The Hartree–Fock weight in isocyanic acid, from energy moments

Isocyanic acid, CHNO, has the SMILES N=C=O, whose order numbers its heavy atoms. It is held planar, with these (y, z) in Å: N1 (−0.25, −0.73), C2 (−0.11, 0.48), O3 (−0.14, 1.65), H on N1 (0.51, −1.40). Ĥ is the Coulomb Hamiltonian of 8 electrons (14 more are frozen) in 8 orbitals: 1a″² 8a′² 9a′² 2a″² of Hartree–Fock (RHF) in cc-pVDZ, and the span of their 4 most occupied MP2 natural virtuals. Its rounded integrals define a finite-basis problem, not the continuum one. Energies are in mEh, with totals counted from E(RHF) = −167.777 Eh. The Fock levels are 1a″ −649 (49% on O3), 8a′ −638 (45% on O3), 9a′ −478 (64% on N1), 2a″ −445 (62% on N1), 10a′ 330 (60% on C2), 3a″ 356 (57% on C2), 11a′ 1125 and 4a″ 1244. Percentages are uncertified weights of orbitals on atoms and, below, of vectors in excitations i → a of the RHF determinant (only the largest are listed).

ψ is the lowest of 900 ¹A′ states (in Cs), with energy E₀. Bound w = |⟨Φ|ψ⟩|², for the RHF determinant Φ, from its Lanczos coefficients a_k (diagonal) and b_k, which encode its energy moments, and a sharp floor under the second level. Bounds are rounded outwards. Widths are taken from the printed bounds; other table entries, intermediate steps and diagnostics use unrounded values.

As exceptions, (V/D)², the share of the variance and the share of the slack come from the printed numbers.

The second ¹A′ level (47% 9a′ → 10a′), rounded down, is β = 298. A verified Cholesky factorization of Ĥ − β plus a rank-one term proves that only ψ lies below it (this step needs the whole matrix, and is not timed below). So w is Φ's whole weight below 298. These are the heaviest excitations in ψ, each with the norm V and mean energy D of its part of ĤΦ, and the first-order weight (V/D)² (all uncertified):
excitation | coupling V | energy D | (V/D)² | weight in ψ
9a′ 2a″ → 10a′ 3a″ | 183 | 1241 | 0.022 | 0.016
2a″² → 3a″² | 123 | 1008 | 0.015 | 0.0095
9a′² → 10a′² | 112 | 1094 | 0.010 | 0.0072
1a″ 8a′ → 10a′ 3a″ | 150 | 1477 | 0.010 | 0.0065
8a′² → 10a′² | 110 | 1235 | 0.0079 | 0.0050

Their V² make up 47% of the variance, b₁² = 452.44². With a₁ = 0, Cantelli's inequality gives w ≥ 298²/(298² + 452.44²) ≈ 0.302. Next, a₂ = 2011.32, so the Ritz values are 1005.66 ∓ √(1005.66² + 452.44²) = −97.09 and 2108.41. As E₀ is below the first, averaging (Ĥ − 2108.41)² in Φ gives w ≤ (452.44² + 2108.41²)/2205.50² ≈ 0.956 (Gauss). For the other side, the pivots of the Lanczos matrix minus β start from d₁ = −298, with d₂ = 2011.32 − 298 + 452.44²/298 = 2400.2. Closing the chain with a* = β + b₂²/d₂ = 298 + 834.11²/2400.2 = 587.9 makes β an eigenvalue, with the levels −163.8, 298 and 2465 (Gauss–Radau) and the lowest eigenvector (1, −0.3621, 0.4018). No spectrum with these moments has less weight below β (Chebyshev–Markov–Stieltjes), so w ≥ 1/(1 + 0.3621² + 0.4018²) ≈ 0.773.

Repeating this for 10 steps (4 ms to find a_k and b_k), the lowest levels also enclose E₀ (Lehmann, Ritz). The last column uses the uncertified w = 0.93153:
k | a_k | b_k | d_k | a* | E₀ ≥ | E₀ ≤ | w ≥ | w ≤ | width/(1 − w)
1 | 0 | 452 | −298 | −389 | −687.0 | 0 | 0.302 | 1 | 10
2 | 2011 | 834 | 2400 | 588 | −163.9 | −97.0 | 0.773 | 0.956 | 2.7
3 | 2845 | 1348 | 2258 | 1103 | −122.9 | −108.6 | 0.888 | 0.942 | 0.79
4 | 3485 | 1620 | 2381 | 1401 | −115.3 | −111.3 | 0.918 | 0.936 | 0.26
5 | 3821 | 1955 | 2421 | 1877 | −113.5 | −112.1 | 0.9263 | 0.9336 | 0.11
6 | 4687 | 2219 | 2810 | 2050 | −112.92 | −112.40 | 0.9294 | 0.9326 | 0.047
7 | 4714 | 2223 | 2664 | 2153 | −112.72 | −112.51 | 0.9306 | 0.9320 | 0.020
8 | 4596 | 1930 | 2443 | 1823 | −112.640 | −112.567 | 0.93113 | 0.93170 | 0.0083
9 | 4703 | 1921 | 2880 | 1579 | −112.607 | −112.583 | 0.93140 | 0.93160 | 0.0029
10 | 4363 | 2214 | 2784 | 2059 | −112.5964 | −112.5879 | 0.931488 | 0.931568 | 0.0012

At k = 3, 81% of the slack is in the lower bound, whose spectrum puts 0.066 at 298. The true second level has 0.00042, and the heaviest excited levels have 0.0077 at 617 (28% 1a″ → 3a″), 0.0062 at 1089 (15% 9a′ → 11a′) and 0.0090 at 1297 (17% 1a″ 8a′ → 10a′ 3a″), uncertified. Lowering β to 93 or −30 would leave w ≥ 0.782 or 0.417. Knowing E₀ = −112.59 would give Eckart's w ≥ 298/410.59 ≈ 0.725, and Gordon's w ≤ 1/(1 + (112.59/452.44)²) ≈ 0.942, and then [0.907, 0.935] at k = 2, [0.9259, 0.9325] at k = 3 and [0.9299, 0.9319] at k = 4.

Varying C2–O3 (moving its two sides rigidly), with new orbitals each time:
C2–O3 | b₁ | a₂ | b₂ | β | w ≥ (Cantelli) | w at k = 2 | w later | heaviest excitation
1.00 Å | 422 | 2088 | 735 | 388 | 0.457 | [0.865, 0.964] | [0.9478, 0.9511] at k = 5 | 1.1% 9a′ 2a″ → 10a′ 3a″
1.17 Å | 452 | 2011 | 834 | 298 | 0.302 | [0.773, 0.956] | [0.9294, 0.9326] at k = 6 | 1.6% 9a′ 2a″ → 10a′ 3a″
1.40 Å | 450 | 1931 | 849 | 235 | 0.214 | [0.704, 0.954] | [0.9200, 0.9224] at k = 7 | 1.5% 9a′ 2a″ → 10a′ 3a″
1.60 Å | 400 | 1795 | 835 | 206 | 0.209 | [0.680, 0.957] | [0.9136, 0.9183] at k = 7 | 1.1% 1a″² → 3a″²
1.90 Å | 363 | 1858 | 856 | 77 | 0.042 | [0.421, 0.966] | [0.9178, 0.9217] at k = 9 | 1.6% 1a″² → 3a″²

So w falls at each step up to 1.60 Å.